Magnetization steps of spins 1/2 on a tube of 4 stacked pentagons

All 20 sites have spin s = 1/2. H = Σ J Sᵢ·Sⱼ over 35 bonds:
J = 2 on 6–7, 6–10, 7–8, 8–9, 9–10, 11–12, 11–15, 12–13, 13–14, 14–15
J = 1 on the path 1–2–…–5, the path 16–17–…–20, 1–5, 1–6, 2–7, 3–8, 4–9, 5–10, 6–11, 7–12, 8–13, 9–14, 10–15, 11–16, 12–17, 13–18, 14–19, 15–20, 16–20
Bound the lowest energy E(S) of each total spin. With M the total Sᶻ, which M are provably the ground state's in H − hM?

Bounds on E(S) are rounded outwards (lower ones down, upper ones up), and the largest ε is rounded up. Gaps, steps and percentages come from the printed numbers.

The polarized state has E(10) = 25×0.25 + 10×0.5 = 11.25. A magnon Σ uᵢS⁻ᵢ lowers this by ε if εuᵢ = Σⱼ J sⱼ(uᵢ − uⱼ). Here Σⱼ J sⱼ is 1.5 on {1…5,16…20} and 3 on {6…15}, which leads to ε(ε − 1)(ε² − 2ε + 1/2)(ε⁴ − (19/2)ε³ + 31ε² − (165/4)ε + 295/16)²(ε⁴ − (23/2)ε³ + 45ε² − (283/4)ε + 589/16)² = 0. The largest ε is the top root of ε⁴ − (23/2)ε³ + 45ε² − (283/4)ε + 589/16, just under 5.2044 (2-fold). Magnons are bosons whose hard cores and SᶻSᶻ repulsion (J > 0) only raise the energy, so E(10 − k) ≥ 11.25 − 5.2044k, and ε is the saturation field.

For S = 8, split H − 6M into solvable pieces, whose minima add up to a lower bound. S(A) sums the spins on the sites A, and a ⊗ b → c gives the sizes of two spins and of their sum. M′ is a piece's own M:
  S₁·S₂ − M′ is least at 1/2 ⊗ 1/2 → 0: −0.75 − 1×0 = −0.75; likewise S₁·S₅, S₂·S₃, S₃·S₄, S₄·S₅, S₁₆·S₁₇, S₁₆·S₂₀, S₁₇·S₁₈, S₁₈·S₁₉ and S₁₉·S₂₀
  S₁·S₆ − M′ is least at 1/2 ⊗ 1/2 → 0: −0.75 − 1×0 = −0.75; likewise S₂·S₇, S₃·S₈, S₄·S₉, S₅·S₁₀, S₁₁·S₁₆, S₁₂·S₁₇, S₁₃·S₁₈, S₁₄·S₁₉ and S₁₅·S₂₀
  2 S₆·S₇ − 2M′ is least at 1/2 ⊗ 1/2 → 0: 2×(−0.75) − 2×0 = −1.5; likewise S₆·S₁₀, S₇·S₈, S₈·S₉, S₉·S₁₀, S₁₁·S₁₂, S₁₁·S₁₅, S₁₂·S₁₃, S₁₃·S₁₄ and S₁₄·S₁₅
  S₆·S₁₁ − M′ is least at 1/2 ⊗ 1/2 → 0: −0.75 − 1×0 = −0.75; likewise S₇·S₁₂, S₈·S₁₃, S₉·S₁₄ and S₁₀·S₁₅
The pieces' fields total 3×1 = 3 on 1…5, 16…20; 2×2 + 2×1 = 6 on 6…15. The field missing on single spins costs at most 10×3×(1/2) = 15. The sum is −10×0.75 − 10×0.75 − 10×1.5 − 5×0.75 − 15 = −48.75, so at M = S, E(S) ≥ −48.75 + 6S.

A moment bound minimizes ⟨H⟩ requiring only ⟨O†O⟩ ≥ 0 for spin polynomials O of a given degree, and that S² acts as S(S+1) in the moments used. From degree 2 it also uses two facts about a sector's lowest state: ⟨[H, Sᵢ·Sⱼ×Sₖ]⟩ = 0, and ⟨[O, [H, O]]⟩ ≥ 0 for O = Σ c Sᵢ·Sⱼ. At S = 8 the sizes are 16 (<0.1 s) and 817 (3 s) moments. Certified bounds on E(S), with the pieces retuned for each S:
S | multiplets | magnons ≥ | pieces ≥ | degree 1 ≥ | degree 2 ≥ | trial ≤
9 | 19 | 6.045 | 5.250 | −12.902 | 6.003 | 6.046
8 | 170 | 0.841 | −0.750 | −16.284 | 0.939 | 1.395
7 | 950 | −4.364 | −6.250 | −19.254 | −3.222 | −2.504
6 | 3705 | −9.568 | −10.750 | −21.830 | −6.447 | −5.706
5 | 10,659 | −14.772 | −13.750 | −24.022 | −9.045 | −8.253
4 | 23,256 | −19.977 | −15.750 | −25.840 | −11.219 | −10.276
3 | 38,760 | −25.181 | −17.750 | −27.289 | −12.992 | −11.994
2 | 48,450 | −30.386 | −18.750 | −28.372 | −14.321 | −13.407
1 | 41,990 | −35.590 | −18.750 | −29.093 | −15.130 | −14.415
0 | 16,796 | −40.794 | −18.750 | −29.453 | −15.406 | −15.047

Relative to the spectrum's width, about 11.25 + 15.047 = 26.297, the worst gaps to the trial energies are 97.9% for magnons (at S = 0), 22% for pieces (at S = 3), 72% for degree 1 (at S = 9) and 3.8% for degree 2 (at S = 3).

M = S is lowest wherever its trial energy − hS is below the lower bound − hS′ of every other spin S′. That proves these steps below saturation:
  M = 8 between h = 1.395 + 3.222 = 4.617 and 6.045 − 1.395 = 4.65
  M = 9 between h = 6.046 − 0.939 = 5.107 and 11.25 − 6.046 = 5.204
The widest of these, at 9/10 of the full M, spans 1.9% of the saturation field. The table leaves M = 0, 1, 2, 3, 4, 5, 6 and 7 undecided.